Three-index conditions on a few orbitals: indole (C₈H₇N), (8e, 8o)

The model geometry is planar Cs, with these bond lengths in Å: C1–C2 1.40; C1–C8 1.38; C2–C3 1.38; C3–C4 1.39; C4–N 1.37; C4–C7 1.42; C5–N 1.37; C5–C6 1.36; C6–C7 1.42; C7–C8 1.39; C1–H1 1.08; C2–H2 1.08; C3–H3 1.08; N–H4 1.01; C5–H5 1.07; C6–H6 1.07; C8–H7 1.08. Angles: C4–C3–C2 118°, C1–C2–C3 121°, N–C4–C3 131°, C7–C4–C3 122°, C5–N–C4 109°, H3–C3–C2 121°, H2–C2–C3 120°, H1–C1–C2 119°, H4–N–C4 126°, H7–C8–C1 121°, H5–C5–N 121°, H6–C6–C7 126°. H is the Coulomb Hamiltonian of 8 electrons in the 8 natural orbitals of a ¹A′ CASSCF/6-31G solution, with 27 inner orbitals (23 a′, 4 a″) kept full. This finite model is defined by its integrals in double precision, and its lower bounds say nothing about the continuum.

Orbitals (Cs labels; main atomic weights):
1 (a′): σ(C6–C7); C6 2p 37%, C7 2p 28%, C7 2s 20%
2 (a′): σ(C7–C8, C8–H7); C7 2p 25%, C8 2s 24%, C8 2p 22%
3 (a′): σ(C7–C8, C8–H7); C8 2p 51%, H7 1s 23%
4 (a″): π(C7–C8); C8 2p 41%, C7 2p 41%
5 (a″): π*(C7–C8); C8 2p 42%, C7 2p 37%
6 (a′): σ*(C7–C8, C8–H7); C8 2s 32%, H7 1s 19%, C7 2s 17%
7 (a′): σ*(C7–C8, C8–H7); C8 2p 40%, H7 1s 35%
8 (a′): σ*(C6–C7); C7 2p 39%, C6 2p 27%, C6 2s 17%

The determinant Φ with occupations |22220000⟩ lies at −361.3334 hartree. E is H's lowest singlet eigenvalue, in millihartree (mEh) from there, and −E will be called the correlation energy. On which orbitals must T1 and T2′ be imposed to mend the DQG lower bound?

Energy bounds are rounded outwards (lower ones down, upper ones up). The gaps and percentages that follow come from the printed numbers.

⟨H⟩ is linear in the one- and two-electron density matrices (the moments), so its minimum under conditions that every state obeys is a lower bound, here certified in interval arithmetic. The minimizing moments are called the optimum. With annihilators a, occupations n = a†a and their total N, ⟨B†B⟩ ≥ 0 for any linear combination B of monomials aa (D), a†a† (Q) or a†a (G). For aaa (T1) or a†aa (T2), the three-electron terms cancel in ⟨B†B + BB†⟩ ≥ 0. T2′ is ⟨B†B + CC†⟩ ≥ 0, where C is of type a†aa and B adds single annihilators to it. The moments are spin-invariant, and obey the sum rules ⟨X(N − 8)⟩ = ⟨XS_z⟩ = 0 for X = 1 or a†a.

Full CI (924 ¹A′ functions) gives a state Ψ with the leading weights |22220000⟩ 0.960, |22202000⟩ 0.0095, |21120110⟩ 0.0042, |21211100⟩ 0.0035, |22020020⟩ 0.0033, |22111010⟩ 0.0030 and occupations 1.987, 1.983, 1.979, 1.969, 0.031, 0.020, 0.018, 0.013. Ψ proves E ≤ −75.2772 and is numerically exact, so a lower bound's gap to that is its own slack. DQG gives E ≥ −82.32 in 0.5 s, a gap of 7.0428 mEh, or 9.4% of the correlation energy.

Restricted to k orbitals, T1 and T2′ are matrices with one row for each operator, or k(2k² − k + 1) spin-adapted rows. The DQG optimum, with (uncertified) occupations 1.985, 1.980, 1.978, 1.964, 0.036, 0.021, 0.021, 0.015, violates them by over 10⁻⁵ on 1 of the 28 pairs, 23 of the 56 triples and 62 of the 70 quadruples of orbitals. An eigenvalue is the least value of a condition's mean square over B with coefficients of norm 1. Each line below adds the conditions on one of the most violated sets to DQG, or on all sets of a size at once, as separate matrices.
orbitals | rows | lowest eigenvalue | E ≥ | DQG gap closed
{4,5} | 14 | −0.00002 | −82.32 | 0%
{3,6,7} | 48 | −0.0013 | −82.28 | 0.6%
{2,6,7} | 48 | −0.0011 | −82.26 | 0.9%
{4,5,6} | 48 | −0.0011 | −82.27 | 0.7%
{2,3,6,7} | 116 | −0.0032 | −81.67 | 9.2%
{3,6,7,8} | 116 | −0.0023 | −82.11 | 3.0%
{3,4,5,7} | 116 | −0.0021 | −82.18 | 2.0%
{3,4,5,6} | 116 | −0.0019 | −82.23 | 1.3%
all pairs | 392 | – | −82.32 | 0%
all triples | 2688 | – | −82.13 | 2.7%
all quadruples | 8120 | – | −81.00 | 19%

Now grow the best of those quadruples, 2, 3 [σ(C7–C8, C8–H7)] and 6, 7 [σ*(C7–C8, C8–H7)], by adding each time the orbital that exposes the lowest eigenvalue. The DQG optimum violates T1 on the set. Take B₁ = a₆↓a₆↑a₃↑ and B₂ = a₇↓a₇↑a₃↑ (braces are anticommutators).
rounded mean of | Ψ | DQG
{B₁†, B₁} = n₃↑n₆↑n₆↓ + (1−n₃↑)(1−n₆↑)(1−n₆↓) = 1 − n₃↑ − n₆↑ − n₆↓ + n₃↑n₆↑ + n₃↑n₆↓ + n₆↑n₆↓ | 0.00849 | 0.00818
{B₂†, B₂} = n₃↑n₇↑n₇↓ + (1−n₃↑)(1−n₇↑)(1−n₇↓) | 0.00361 | 0.00120
{B₁†, B₂} = [n₃↑ + (1−n₃↑)]a†₆↑a†₆↓a₇↓a₇↑ = a†₆↑a†₆↓a₇↓a₇↑ | 0.00305 | 0.00359
In the last column the cross term's size exceeds the Cauchy–Schwarz limit √(0.00818×0.00120) = 0.00313. For B = B₁ − 2B₂, ⟨B†B + BB†⟩ = 0.00818 + 4×0.00120 − 4×0.00359 = −0.00138, against 0.01073 in Ψ.
The DQG optimum violates T2′ on the set. Take B₁ = a†₃↓a₇↑a₂↑ and B₂ = a†₃↓a₆↑a₃↑.
rounded mean of | Ψ | DQG
{B₁†, B₁} = n₂↑(1−n₃↓)n₇↑ + (1−n₂↑)n₃↓(1−n₇↑) = n₃↓ − n₂↑n₃↓ + n₂↑n₇↑ − n₃↓n₇↑ | 0.0089 | 0.0102
{B₂†, B₂} = n₃↑(1−n₃↓)n₆↑ + (1−n₃↑)n₃↓(1−n₆↑) | 0.0052 | 0.0027
{B₁†, B₂} = [(1−n₃↓) + n₃↓]a†₂↑a†₇↑a₆↑a₃↑ = a†₂↑a†₇↑a₆↑a₃↑ | 0.0055 | 0.0058
In the last column the cross term's size exceeds the Cauchy–Schwarz limit √(0.0102×0.0027) = 0.0052. For B = B₁ − 2B₂, ⟨B†B + BB†⟩ = 0.0102 + 4×0.0027 − 4×0.0058 = −0.0022, against 0.0077 in Ψ. With 116 rows on {2,3,6,7} (0.6 s), E ≥ −81.67: 9.2% of the DQG gap is closed.

Adding orbital 1, 4, 5 or 8 would expose an eigenvalue of −0.0021, −0.00067, −0.0012 or −0.0024, so 8 [σ*(C6–C7)] is next. The previous optimum violates T1 on the enlarged set. Take B₁ = a₈↑a₇↑a₃↑ and B₂ = a₇↑a₆↑a₃↑.
rounded mean of | Ψ | optimum
{B₁†, B₁} = n₃↑n₇↑n₈↑ + (1−n₃↑)(1−n₇↑)(1−n₈↑) = 1 − n₃↑ − n₇↑ − n₈↑ + n₃↑n₇↑ + n₃↑n₈↑ + n₇↑n₈↑ | 0.0032 | 0.0017
{B₂†, B₂} = n₃↑n₆↑n₇↑ + (1−n₃↑)(1−n₆↑)(1−n₇↑) | 0.0009 | 0.0001
{B₁†, B₂} = −[n₃↑n₇↑ − (1−n₃↑)(1−n₇↑)]a†₈↑a₆↑ = (1 − n₃↑ − n₇↑)a†₈↑a₆↑ | −0.0009 | −0.0011
In the last column the cross term's size exceeds the Cauchy–Schwarz limit √(0.0017×0.0001) = 0.0004. For B = B₁ + 2B₂, ⟨B†B + BB†⟩ = 0.0017 + 4×0.0001 − 4×0.0011 = −0.0023, against 0.0032 in Ψ.
The previous optimum violates T2′ on the enlarged set. Take B₁ = a†₃↓a₇↑a₂↑, B₂ = a†₃↓a₈↑a₂↑, B₃ = a†₃↓a₆↑a₃↑ and B₄ = a†₃↓a₈↑a₃↑.
rounded mean of | Ψ | optimum
{B₁†, B₁} = n₂↑(1−n₃↓)n₇↑ + (1−n₂↑)n₃↓(1−n₇↑) = n₃↓ − n₂↑n₃↓ + n₂↑n₇↑ − n₃↓n₇↑ | 0.00889 | 0.00962
{B₂†, B₂} = n₂↑(1−n₃↓)n₈↑ + (1−n₂↑)n₃↓(1−n₈↑) | 0.00541 | 0.00619
{B₃†, B₃} = n₃↑(1−n₃↓)n₆↑ + (1−n₃↑)n₃↓(1−n₆↑) | 0.00519 | 0.00428
{B₄†, B₄} = n₃↑(1−n₃↓)n₈↑ + (1−n₃↑)n₃↓(1−n₈↑) | 0.00534 | 0.00421
{B₁†, B₂} = [n₂↑(1−n₃↓) − (1−n₂↑)n₃↓]a†₇↑a₈↑ = (n₂↑ − n₃↓)a†₇↑a₈↑ | −0.00027 | −0.00003
{B₁†, B₃} = [(1−n₃↓) + n₃↓]a†₂↑a†₇↑a₆↑a₃↑ = a†₂↑a†₇↑a₆↑a₃↑ | 0.00551 | 0.00592
{B₁†, B₄} = [(1−n₃↓) + n₃↓]a†₂↑a†₇↑a₈↑a₃↑ = a†₂↑a†₇↑a₈↑a₃↑ | −0.00059 | −0.00040
{B₂†, B₃} = [(1−n₃↓) + n₃↓]a†₂↑a†₈↑a₆↑a₃↑ = a†₂↑a†₈↑a₆↑a₃↑ | −0.00138 | −0.00167
{B₂†, B₄} = [(1−n₃↓)n₈↑ − n₃↓(1−n₈↑)]a†₂↑a₃↑ = −(n₃↓ − n₈↑)a†₂↑a₃↑ | −0.00052 | −0.00013
{B₃†, B₄} = [n₃↑(1−n₃↓) − (1−n₃↑)n₃↓]a†₆↑a₈↑ = (n₃↑ − n₃↓)a†₆↑a₈↑ | 0.00061 | 0.00120
For B = 2B₁ − B₂ − 3B₃ + B₄, the last column gives ⟨B†B + BB†⟩ = 4×0.00962 + 0.00619 + 9×0.00428 + 0.00421 + 4×0.00003 − 12×0.00592 − 4×0.00040 − 6×0.00167 + 2×0.00013 − 6×0.00120 = −0.00208, against 0.01472 in Ψ. With 230 rows on {2,3,6,7,8} (0.8 s), E ≥ −80.91: 20% of the DQG gap is closed.

Adding orbital 1, 4 or 5 would expose an eigenvalue of −0.0031, −0.00054 or −0.0018, so 1 [σ(C6–C7)] is next. The previous optimum violates T1 on the enlarged set. Take B₁ = a₈↑a₃↑a₂↑ and B₂ = a₈↑a₃↑a₁↑.
rounded mean of | Ψ | optimum
{B₁†, B₁} = n₂↑n₃↑n₈↑ + (1−n₂↑)(1−n₃↑)(1−n₈↑) = 1 − n₂↑ − n₃↑ − n₈↑ + n₂↑n₃↑ + n₂↑n₈↑ + n₃↑n₈↑ | 0.0048 | 0.0039
{B₂†, B₂} = n₁↑n₃↑n₈↑ + (1−n₁↑)(1−n₃↑)(1−n₈↑) | 0.0010 | 0.0010
{B₁†, B₂} = [n₃↑n₈↑ − (1−n₃↑)(1−n₈↑)]a†₂↑a₁↑ = −(1 − n₃↑ − n₈↑)a†₂↑a₁↑ | 0.0019 | 0.0024
In the last column the cross term's size exceeds the Cauchy–Schwarz limit √(0.0039×0.0010) = 0.0020. For B = B₁ − 2B₂, ⟨B†B + BB†⟩ = 0.0039 + 4×0.0010 − 4×0.0024 = −0.0017, against 0.0012 in Ψ.
The previous optimum violates T2′ on the enlarged set. Take B₁ = a†₁↓a₈↑a₂↑ and B₂ = a†₁↓a₈↑a₁↑.
rounded mean of | Ψ | optimum
{B₁†, B₁} = (1−n₁↓)n₂↑n₈↑ + n₁↓(1−n₂↑)(1−n₈↑) = n₁↓ − n₁↓n₂↑ − n₁↓n₈↑ + n₂↑n₈↑ | 0.01119 | 0.01059
{B₂†, B₂} = n₁↑(1−n₁↓)n₈↑ + (1−n₁↑)n₁↓(1−n₈↑) | 0.00150 | 0.00098
{B₁†, B₂} = [(1−n₁↓)n₈↑ − n₁↓(1−n₈↑)]a†₂↑a₁↑ = −(n₁↓ − n₈↑)a†₂↑a₁↑ | 0.00311 | 0.00345
In the last column the cross term's size exceeds the Cauchy–Schwarz limit √(0.01059×0.00098) = 0.00322. For B = B₁ − 3B₂, ⟨B†B + BB†⟩ = 0.01059 + 9×0.00098 − 6×0.00345 = −0.00129, against 0.00603 in Ψ. With 402 rows on {1,2,3,6,7,8} (2.0 s), E ≥ −78.69: 52% of the DQG gap is closed.

Adding orbital 4 or 5 would expose an eigenvalue of −0.0015 or −0.0017, so 5 [π*(C7–C8)] is next. With 644 rows on {1,2,3,5,6,7,8} (2.5 s), E ≥ −78.07: 60% of the DQG gap is closed.

Orbital 4 [π(C7–C8)] comes last. With 968 rows on {1,2,3,4,5,6,7,8} (6.3 s), E ≥ −75.4564: 97% of the DQG gap is closed, and 0.1792 mEh (0.24% of the correlation energy) is left.

Leaving one orbital out loses part of the full gain, from DQG to T1 and T2′ on all orbitals:
orbital | occupation in Ψ | E ≥ | share of the full gain lost
1 [σ(C6–C7)] | 1.987 | −78.93 | 51%
2 [σ(C7–C8, C8–H7)] | 1.983 | −79.76 | 63%
3 [σ(C7–C8, C8–H7)] | 1.979 | −79.23 | 55%
4 [π(C7–C8)] | 1.969 | −78.07 | 38%
5 [π*(C7–C8)] | 0.031 | −78.12 | 39%
6 [σ*(C7–C8, C8–H7)] | 0.020 | −79.77 | 63%
7 [σ*(C7–C8, C8–H7)] | 0.018 | −79.40 | 57%
8 [σ*(C6–C7)] | 0.013 | −78.71 | 47%

So 6 of the 8 orbitals, with 42% of the rows, bring 53% of what all 8 gain.